When does the tail 1/r³ + 4/r⁵ outside a hard core first bind in two dimensions, |m| = 1? Pointwise and averaged bounds

Take H = −∇² − g v(r) (ħ = 1, mass ½) in the continuum in two dimensions, with v(r) = 1/r³ + 4/r⁵ outside a hard core at r = 1, where the wavefunction vanishes. Bound states with |m| = 1 appear at g = g₁, g₂, …. Write the radial function at zero energy as f/r, and bound g₁ by iterating from f₀ = 1. Compare the start 1 − 1/r, and the case of |m| = 2.

Bounds are rounded outwards (lower ones down, upper ones up), and Temple's parameter ρ is rounded down. Errors and gaps come from the printed numbers.

Let h = Gf be the bounded solution of −h″ + h′/r = v f with h(1) = 0. G has a positive kernel and eigenvalues 1/gⱼ, so g₁ lies between the extremes of f/Gf for any positive f (Collatz–Wielandt). Put fₙ₊₁ = Gfₙ.

v f₀ = 1/r³ + 4/r⁵
f₁ = 3/5 − 1/(3r) − 4/(15r³)
f₀/f₁ has its minimum 1/(3/5) = 5/3 ≈ 1.6667 at r = ∞, and diverges at r = 1. Indeed f₀ − (5/3)f₁ = z(5 + 4z²)/9 ≥ 0, with z = 1/r.
v f₁ = 3/(5r³) − 1/(3r⁴) + 12/(5r⁵) − 8/(5r⁶) − 16/(15r⁸)
f₂ = 413/1800 − 1/(5r) + 1/(24r²) − 4/(25r³) + 1/(15r⁴) + 1/(45r⁶)
f₁/f₂ has its minimum (3/5)/(413/1800) = 1080/413 ≈ 2.6150 at r = ∞, and has its maximum, from the slopes, (17/15)/(59/300) = 340/59 ≈ 5.7627 at r = 1. Indeed f₁ − (1080/413)f₂ = z(1 − z)(235 + 100z + 288z² + 72z³ + 72z⁴)/1239 ≥ 0, with z = 1/r.
v f₂ = 413/(1800r³) − 1/(5r⁴) + 1727/(1800r⁵) − 24/(25r⁶) + 7/(30r⁷) − 16/(25r⁸) + 13/(45r⁹) + 4/(45r¹¹)
f₃ = 51463/693000 − 413/(5400r) + 1/(40r²) − 1727/(27000r³) + 1/(25r⁴) − 1/(150r⁵) + 1/(75r⁶) − 13/(2835r⁷) − 4/(4455r⁹)
f₂/f₃ has its minimum (413/1800)/(51463/693000) = 159005/51463 ≈ 3.0897 at r = ∞, and has its maximum, from the slopes, (59/300)/(11557/222750) = 87615/23114 ≈ 3.7906 at r = 1. Then f₄ is found in the same way, but not written out.

G is symmetric, so aᵢ₊ⱼ = ∫₁^∞ v fᵢ fⱼ dr/r depends only on i + j, and each aₖ/aₖ₊₁ is a Rayleigh quotient above g₁.
a₀ = 1/3 + 4/5 = 17/15 ≈ 1.133333
a₁ = 1/5 − 1/12 + 12/25 − 4/15 − 2/15 = 59/300 ≈ 0.1966667, a₀/a₁ = 340/59 ≈ 5.762712
a₂ = 413/5400 − 1/20 + 1727/9000 − 4/25 + 1/30 − 2/25 + 13/405 + 4/495 = 11557/222750 ≈ 0.05188328, a₁/a₂ = 87615/23114 ≈ 3.790560
a₃ = 611309/41580000 ≈ 0.01470200, a₂/a₃ = 6471920/1833927 ≈ 3.528995
a₄ ≈ 0.004244819, a₃/a₄ ≈ 3.463515

Temple's inequality needs a number ρ ≤ g₂. Here Tr G = ∫₁^∞ r v (1 − 1/r²) dr/2 = 3/5 = 0.6, so g₁ ≤ a₁/a₂ ≤ 3.791 gives g₂ ≥ 1/(3/5 − 1/3.791) ≥ 2.97, which is no use, being below g₁. Likewise Tr G² = 89/900 ≈ 0.098889 gives g₂ ≥ 5.84. With ρ = 5.84, g₁ ≥ (ρaₖ₊₁ − aₖ)/(ρaₖ₊₂ − aₖ₊₁) if the numerator is positive, and k = 0 gives about 0.0152000/0.106332. The row for fₙ gives the extremes of fₙ₋₁/fₙ, and then Temple's lower and Rayleigh's upper bound from the unrounded moments up to a₂ₙ, each pair with its relative gap.

iterate | least ratio | greatest | gap/g₁ | Temple | Rayleigh | gap/g₁
f₁ | 1.66 | none | open | 0.14 | 3.80 | 107%
f₂ | 2.61 | 5.77 | 92% | 3.368 | 3.464 | 2.8%
f₃ | 3.08 | 3.80 | 21% | 3.4291 | 3.4380 | 0.26%
f₄ | 3.30 | 3.529 | 6.7% | 3.43433 | 3.43529 | 0.028%

A validated node count gives 3.434949 < g₁ < 3.434950, and g₂ ≈ 10.22. Measured from the middle of that interval, the last step divided the least ratio's error by 2.6 and Rayleigh's by 9.0. Knowing g₂ ≥ 10.2 would raise Temple's bound at f₂ to 3.4298, and cut its error from 1.9% to 0.15%.

Starting instead from f₀ = 1 − 1/r:
v f₀ = 1/r³ − 1/r⁴ + 4/r⁵ − 4/r⁶
f₁ = 37/120 − 1/(3r) + 1/(8r²) − 4/(15r³) + 1/(6r⁴)
f₀/f₁ has its minimum 1/(37/120) = 120/37 ≈ 3.2432 at r = ∞, and has its maximum, from the slopes, 1/(13/60) = 60/13 ≈ 4.6154 at r = 1.
v f₁ = 37/(120r³) − 1/(3r⁴) + 163/(120r⁵) − 8/(5r⁶) + 2/(3r⁷) − 16/(15r⁸) + 2/(3r⁹)
f₂ = 499/5400 − 37/(360r) + 1/(24r²) − 163/(1800r³) + 1/(15r⁴) − 2/(105r⁵) + 1/(45r⁶) − 2/(189r⁷)
f₁/f₂ has its minimum (37/120)/(499/5400) = 1665/499 ≈ 3.3367 at r = ∞, and has its maximum, from the slopes, (13/60)/(571/9450) = 4095/1142 ≈ 3.5858 at r = 1. Indeed f₁ − (1665/499)f₂ = z(1 − z)(805 − 371z + 2604z² − 2072z³ + 3256z⁴ − 2960z⁵)/83832 ≥ 0, with z = 1/r.
a₀ = 1/3 − 1/2 + 1 − 4/3 + 4/7 = 1/14 ≈ 0.07142857
a₁ = 37/360 − 77/480 + 203/600 − 71/144 + 34/105 − 13/60 + 26/135 − 1/15 = 3131/151200 ≈ 0.02070767, a₀/a₁ = 10800/3131 ≈ 3.449377
a₂ = 325487/54054000 ≈ 0.006021516, a₁/a₂ = 2238665/650974 ≈ 3.438947
So a₁/a₂ gives g₁ ≤ 3.4390, an error of 0.12% instead of 11%, and f₁/f₂ lies between 3.336 and 3.59, a gap of 7.4% instead of 92%.

For |m| = 2, the radial function is f/r², −h″ + 3h′/r = v f with h(1) = 0, and aᵢ₊ⱼ = ∫₁^∞ v fᵢ fⱼ dr/r³. From f₀ = 1:
v f₀ = 1/r³ + 4/r⁵
f₁ = 41/105 − 1/(5r) − 4/(21r³)
f₀/f₁ has its minimum 1/(41/105) = 105/41 ≈ 2.5610 at r = ∞, and diverges at r = 1. Indeed f₀ − (105/41)f₁ = z(21 + 20z²)/41 ≥ 0, with z = 1/r.
v f₁ = 41/(105r³) − 1/(5r⁴) + 164/(105r⁵) − 104/(105r⁶) − 16/(21r⁸)
f₂ = 1016/11025 − 41/(525r) + 1/(60r²) − 164/(2205r³) + 13/(420r⁴) + 4/(315r⁶)
f₁/f₂ has its minimum (41/105)/(1016/11025) = 4305/1016 ≈ 4.2372 at r = ∞, and has its maximum, from the slopes, (27/35)/(499/7350) = 5670/499 ≈ 11.363 at r = 1. Indeed f₁ − (4305/1016)f₂ = z(1 − z)(1596 + 735z + 2255z² + 656z³ + 656z⁴)/12192 ≥ 0, with z = 1/r.
a₀ = 1/5 + 4/7 = 27/35 ≈ 0.7714286
a₁ = 41/525 − 1/30 + 164/735 − 13/105 − 8/105 = 499/7350 ≈ 0.06789116, a₀/a₁ = 5670/499 ≈ 11.36273
a₂ = 1576573/165540375 ≈ 0.009523797, a₁/a₂ = 22477455/3153146 ≈ 7.128580
a₃ ≈ 0.0014615197, a₂/a₃ ≈ 6.516366
a₄ ≈ 0.00023031675, a₃/a₄ ≈ 6.345694
Tr G³ = 242171/55180125 ≈ 0.0043887 and g₁ ≤ a₁/a₂ ≤ 7.129 allow ρ = 8.49. Temple's quotient at f₂ is about 0.00288450/0.000493870, so the moments give 5.84 ≤ g₁ ≤ 6.346, while f₁/f₂ lies between 4.23 and 11.37. These gaps are 8.1% and 114% of the node count's g₁ ≈ 6.255.